A particle in a floor plan of nine rectangles

· · A B ·
· · C D E
F G H · ·
I · · · ·

The columns are 4, 2, 4, 3 and 2 wide, and the rows, from the top, 3, 4, 1 and 3 high. Bound the lowest eigenvalue λ of the continuum −∇² in the lettered region, with ψ = 0 on its walls. How much does λ rise when one rectangle is removed?

Bounds, including those on each rise, are rounded outwards (lower ones down, upper ones up). Gaps and rises come from the printed bounds.

Enlarging the region lowers λ, so the enclosing 15×11 box gives λ ≥ π²(1/225 + 1/121) ≥ 0.1254. Rounding it into a disc of the same area 79 also lowers it (Faber–Krahn), so λ ≥ 2.4048²π/79 ≥ 0.2299. Along a wall-to-wall chord of length ℓ, the kinetic energy is at least π²/ℓ² per unit probability. Summed over the axis-parallel chords through a point, 1/ℓ² is 1/100 + 1/64 = 41/1600 in H; 1/81 + 1/64 = 145/5184 in C; 1/81 + 1/49 = 130/3969 in D; 1/64 + 1/49 = 113/3136 in A; 1/49 + 1/49 = 2/49 in B; 1/100 + 1/16 = 29/400 in F; and no less in E, G and I. So λ ≥ 41π²/1600 ≥ 0.2529.

The inscribed 7×7 rectangle ABCD gives λ ≤ 2π²/49 ≤ 0.4029. A better trial state mixes the normalized ground states of three rectangles, each extended by zero: u₁ on ABCD (7×7, level 0.4029), u₂ on CDE (9×4, level 0.7387) and u₃ on ACH (4×8, level 0.7711). Where they overlap, (∫uᵢuⱼ, ∫∇uᵢ·∇uⱼ) is (0.636, 0.206) for u₁u₂; (0.677, 0.241) for u₁u₃; (0.408, 0.113) for u₂u₃. These are rounded to the safe side, and ψ = 20u₁ + 3u₂ + 2u₃ has ∫ψ² ≥ 548.376 and ∫|∇ψ|² ≤ 216.2487, so λ ≤ 0.3944.

Hersch's method gives each shared edge its own number p, and adds p∫ψ² over that edge to the energy on one side and −p∫ψ² on the other, which changes nothing in total. Each rectangle then separates into intervals with these Robin coefficients at their ends (∞ at walls), and λ is at least the lowest rectangle's level. The table gives each interval's two coefficients and its ground state, with rounded constants and coordinates measured within the rectangle, and adds up the exact levels, each rounded down.

rectangle | x ends: ground state | y ends: ground state | level ≥
A | (∞, 0.02): sin(0.405x) | (−0.13, ∞): sin(0.425(3−y)) | 0.164 + 0.180 = 0.344
B | (−0.02, ∞): sin(0.511(3−x)) | (−0.24, ∞): sin(0.297(3−y)) | 0.260 + 0.088 = 0.348
C | (∞, 0.08): sin(0.438x) | (1.06, 0.13): sin(0.386y + 0.35) | 0.191 + 0.149 = 0.340
D | (−0.08, 0.67): sin(0.297(3−x) + 0.42) | (∞, 0.24): sin(0.504y) | 0.088 + 0.253 = 0.341
E | (−0.67, ∞): sinh(0.523(2−x)) | (∞, ∞): sin(πy/4) | −0.274 + 0.616 = 0.342
F | (∞, −1.77): sinh(1.77x) | (0.57, ∞): sin(1.87(1−y)) | −3.133 + 3.486 = 0.353
G | (1.77, −3.08): cosh(3.08x + 0.65) | (∞, ∞): sin(πy) | −9.487 + 9.869 = 0.382
H | (3.08, ∞): sin(0.727(4−x)) | (∞, −1.06): sinh(0.427y) | 0.529 − 0.183 = 0.346
I | (∞, ∞): sin(πx/4) | (∞, −0.57): sinh(0.522y) | 0.616 − 0.273 = 0.343

Hence λ ≥ 0.340, set by C. Subdividing tightens this. Each row below uses the optimal p on its grid for the lower bound, and Rayleigh–Ritz with piecewise biquadratic functions for the upper one. Graded parts grow as 1:3:5:… from both ends.

parts per side | numbers p | functions | lower | upper | gap/upper | time
1 | 9 | 19 | 0.342 | 0.365 | 6.3% | 6 ms
2 equal | 54 | 109 | 0.347 | 0.360 | 3.6% | 20 ms
4 equal | 252 | 505 | 0.3521 | 0.3579 | 1.6% | 30 ms
8 equal | 1080 | 2161 | 0.3547 | 0.3574 | 0.76% | 0.1 s
8 graded | 1080 | 2161 | 0.3559 | 0.3572 | 0.36% | 0.1 s
16 graded | 4464 | 8929 | 0.35671 | 0.35707 | 0.10% | 0.6 s

The certificate's 0.340 closes 84% of the gap between the chords' 0.2529 and the upper bound 0.35707.

Removing a rectangle can only raise λ. The same method encloses the new level, here for five of the rectangles, favouring the well-occupied ones, beside the (uncertified) probability that each held before. Rises are measured from [0.35671, 0.35707].

removed | probability | lower | upper | rise
A | 17% | 0.5852 | 0.5878 | 63% to 65%
B | 11% | 0.5463 | 0.5483 | 52% to 54%
C, which cuts off ABDE | 41% | 0.8254 | 0.8289 | 131% to 133%
D, which cuts off E | 29% | 0.7159 | 0.7173 | 100% to 102%
H, which cuts off FGI | 0.3% | 0.3749 | 0.3753 | 4.9% to 5.3%